Adding strictly correlated electrons to 7 sites of a triangular lattice

A finite lattice model has any number of electrons, at most two per site. Along two unit vectors at 60°, the sites are A (1,0), B (2,0), C (3,0), D (0,1), E (1,1), F (2,1), G (3,1):

   A B C
  D E F G

The softened Coulomb pair energy 500/√(r² + 4) is rounded to w = 224, 189, 177, 151, 139 at squared distances r² = 1, 3, 4, 7, 9. A pair on one site has w = 250. For 0 ≤ x ≤ 1 the mean occupations are ρ = A x, B 0.8, C 0.9, D 1.1, E 1.2, F 1, G 0.4 + x. A plan is a mixture of configurations (lists of occupied sites) with these means, and V(x) is the least mean repulsion of any plan.

The pair energies are
    A   B   C   D   E   F   G
A 250 224 177 224 224 189 151
B     250 224 189 224 224 189
C         250 151 189 224 224
D             250 224 177 139
E                 250 224 177
F                     250 224
G                         250

Lower bounds. For a potential u on the sites, let c be the least of repulsion minus summed u over the 2187 configurations. Averaging over a plan gives V(x) ≥ c + Σ u_i ρ_i(x), a line of slope u_A + u_G. Each u below is optimal at the stated x, and a configuration that attains c is in brackets.
1. At x = 0, u = (991, 1076, 1012, 949, 1081, 1090, 953) has c = 2918 − 6076 = −3158 (ACDEFG) and Σuρ = 5583.9 + 1944x, so V ≥ 2425.9 + 1944x.
2. At x = 1, u = (1392, 1471, 1395, 1330, 1482, 1485, 1336) has c = 5449 − 11148 = −5699 (AACDEFGG) and Σuρ = 7693.1 + 2728x, so V ≥ 1994.1 + 2728x.
3. Lines 1 and 2 cross at x ≈ 0.55, where u = (1189, 1274, 1210, 1130, 1279, 1288, 1142) has c = 4192 − 8512 = −4320 (ABCDEFG) and Σuρ = 6630.8 + 2331x, so V ≥ 2310.8 + 2331x.
4. Lines 1 and 3 cross at x ≈ 0.30, where u = (1000, 1085, 1021, 950, 1091, 1100, 954) has c = 2918 − 6116 = −3198 (ACDEFG) and Σuρ = 5622.7 + 1954x, so V ≥ 2424.7 + 1954x.
5. Lines 2 and 3 cross at x ≈ 0.80, where u = (1191, 1279, 1215, 1132, 1286, 1293, 1156) has c = 4192 − 8552 = −4360 (ABCDEFG) and Σuρ = 6660.5 + 2347x, so V ≥ 2300.5 + 2347x.
6. Lines 1 and 4 cross at x = 0.12, where u = (999, 1084, 1020, 949, 1089, 1098, 953) has c = 2918 − 6108 = −3190 (ACDEFG) and Σuρ = 5615.1 + 1952x, so V ≥ 2425.1 + 1952x.
7. Lines 3 and 4 cross at x ≈ 0.30, where u = (1189, 1274, 1210, 1130, 1271, 1280, 1134) has c = 4192 − 8488 = −4296 (ABCDEFG) and Σuρ = 6610 + 2323x, so V ≥ 2314 + 2323x.
8. Lines 3 and 5 cross at x ≈ 0.64, where u = (1190, 1274, 1209, 1131, 1280, 1288, 1150) has c = 4192 − 8522 = −4330 (ABCDEFG) and Σuρ = 6635.4 + 2340x, so V ≥ 2305.4 + 2340x.
9. Lines 2 and 5 cross at x ≈ 0.80, where u = (1379, 1463, 1395, 1320, 1474, 1477, 1336) has c = 5525 − 11177 = −5652 (ABCDEEGG) and Σuρ = 7658.1 + 2715x, so V ≥ 2006.1 + 2715x.
10. Lines 2 and 9 cross at x ≈ 0.92, where u = (1386, 1468, 1395, 1327, 1479, 1482, 1336) has c = 5376 − 11057 = −5681 (ABCDDFGG) and Σuρ = 7680.8 + 2722x, so V ≥ 1999.8 + 2722x.

Upper bounds. At both ends, and wherever the highest line changes, a plan attains it:
x = 0: 0.4 BCDEF + 0.3 BCDEEG + 0.2 CDEFF + 0.1 BDDFFG costs 0.4·2050 + 0.3·2994 + 0.2·2064 + 0.1·2949 = 2425.9.
Lines 1 and 6, x = 0.8/8 = 0.1: 0.3 BCDEEG + 0.2 BCDEF + 0.2 CDEFF + 0.1 ACDEFG + 0.1 BBDEFG + 0.1 BCDDFF costs 0.3·2994 + 0.2·2050 + 0.2·2064 + 0.1·2918 + 0.1·3067 + 0.1·3008 = 2620.3.
Lines 6 and 4, x = 0.4/2 = 0.2: 0.4 BCDEEG + 0.2 BCDDFF + 0.1 ACDEFG + 0.1 ACEFF + 0.1 BBDEFG + 0.1 CDEFF costs 0.4·2994 + 0.2·3008 + 0.1·2918 + 0.1·2114 + 0.1·3067 + 0.1·2064 = 2815.5.
Lines 4 and 7, x = 110.7/369 = 0.3: 0.3 ACDEFG + 0.3 BCDEEG + 0.2 BCDEFF + 0.1 BBDEFG + 0.1 BCDDFF costs 0.3·2918 + 0.3·2994 + 0.2·3149 + 0.1·3067 + 0.1·3008 = 3010.9.
Lines 7 and 3, x = 3.2/8 = 0.4: 0.3 ACDEFG + 0.2 BCDEEG + 0.2 BCDEFF + 0.1 ABCDEFG + 0.1 BBDEFG + 0.1 BCDDEFG costs 0.3·2918 + 0.2·2994 + 0.2·3149 + 0.1·4192 + 0.1·3067 + 0.1·4133 = 3243.2.
Lines 3 and 8, x = 5.4/9 = 0.6: 0.3 ABCDEFG + 0.3 BCDDEFG + 0.2 ACEEFG + 0.1 ACDEFG + 0.1 BBDEFG costs 0.3·4192 + 0.3·4133 + 0.2·3067 + 0.1·2918 + 0.1·3067 = 3709.4.
Lines 8 and 5, x = 4.9/7 = 0.7: 0.4 ABCDEFG + 0.3 BCDDEFG + 0.2 ACEEFG + 0.1 ABDEFGG costs 0.4·4192 + 0.3·4133 + 0.2·3067 + 0.1·4133 = 3943.4.
Lines 5 and 9, x = 294.4/368 = 0.8: 0.5 ABCDEFG + 0.2 ACDEFFG + 0.1 ACDEEGG + 0.1 BBDEEGG + 0.1 BCDDEFG costs 0.5·4192 + 0.2·4206 + 0.1·4062 + 0.1·4214 + 0.1·4133 = 4178.1.
Lines 9 and 10, x = 6.3/7 = 0.9: 0.5 ABCDEFG + 0.2 ACDEFFG + 0.1 ABCDEEGG + 0.1 ABDEFGG + 0.1 BCDDEEGG costs 0.5·4192 + 0.2·4206 + 0.1·5525 + 0.1·4133 + 0.1·5466 = 4449.6.
Lines 10 and 2, x = 5.7/6 = 0.95: 0.45 ABCDEFG + 0.2 ABCDEEGG + 0.2 ACDEFFG + 0.05 ABDEFGG + 0.05 ACDDEFGG + 0.05 BBDDEFGG costs 0.45·4192 + 0.2·5525 + 0.2·4206 + 0.05·4133 + 0.05·5387 + 0.05·5542 = 4585.7.
x = 1: 0.4 ABCDEFG + 0.2 ABCDEEGG + 0.2 ACDEFFG + 0.1 AACDEFGG + 0.1 BBDDEFGG costs 0.4·4192 + 0.2·5525 + 0.2·4206 + 0.1·5449 + 0.1·5542 = 4722.1.
Mixing neighbouring plans attains it in between, so V is exact throughout. Its greatest sag below its end-to-end chord is 103.86, and relative to that the largest gap was 94% with 2 lines, 2.4% with 3 or 4, 1.5% with 5 to 8 and 0.16% with 9.

At a kink two potentials are optimal, so their difference stops a combination of counts n from fluctuating:
x | slope | in every optimal plan
0.1 | 1944 → 1952 | n(ABCEF) = 4
0.2 | 1952 → 1954 | 2n(EF) + n(ABCDG) = 8
0.3 | 1954 → 2323 | 21n(ABC) + 20n(DEFG) = 122
0.4 | 2323 → 2331 | n(EFG) = 3
0.6 | 2331 → 2340 | 8n(G) + n(ADE) − n(C) = 10, and also n(G) = 1
0.7 | 2340 → 2347 | 6n(CEG) + 5n(BF) + n(AD) = 30, and also n(CG) = 2
0.8 | 2347 → 2715 | 47n(ADE) + 46n(BF) + 45n(CG) = 323, and also n(ABCDEFG) = 7
0.9 | 2715 → 2722 | 7n(AD) + 5n(BEF) = 29
0.95 | 2722 → 2728 | 2n(A) + n(BDEF) = 6
For any bias b between 1954 and 2323, V(x) − bx is least at x = 0.3. Of the slope's overall rise of 784, the kinks where the total number is sharp carry 369 at x = 0.3 (six electrons) and 368 at x = 0.8 (seven electrons).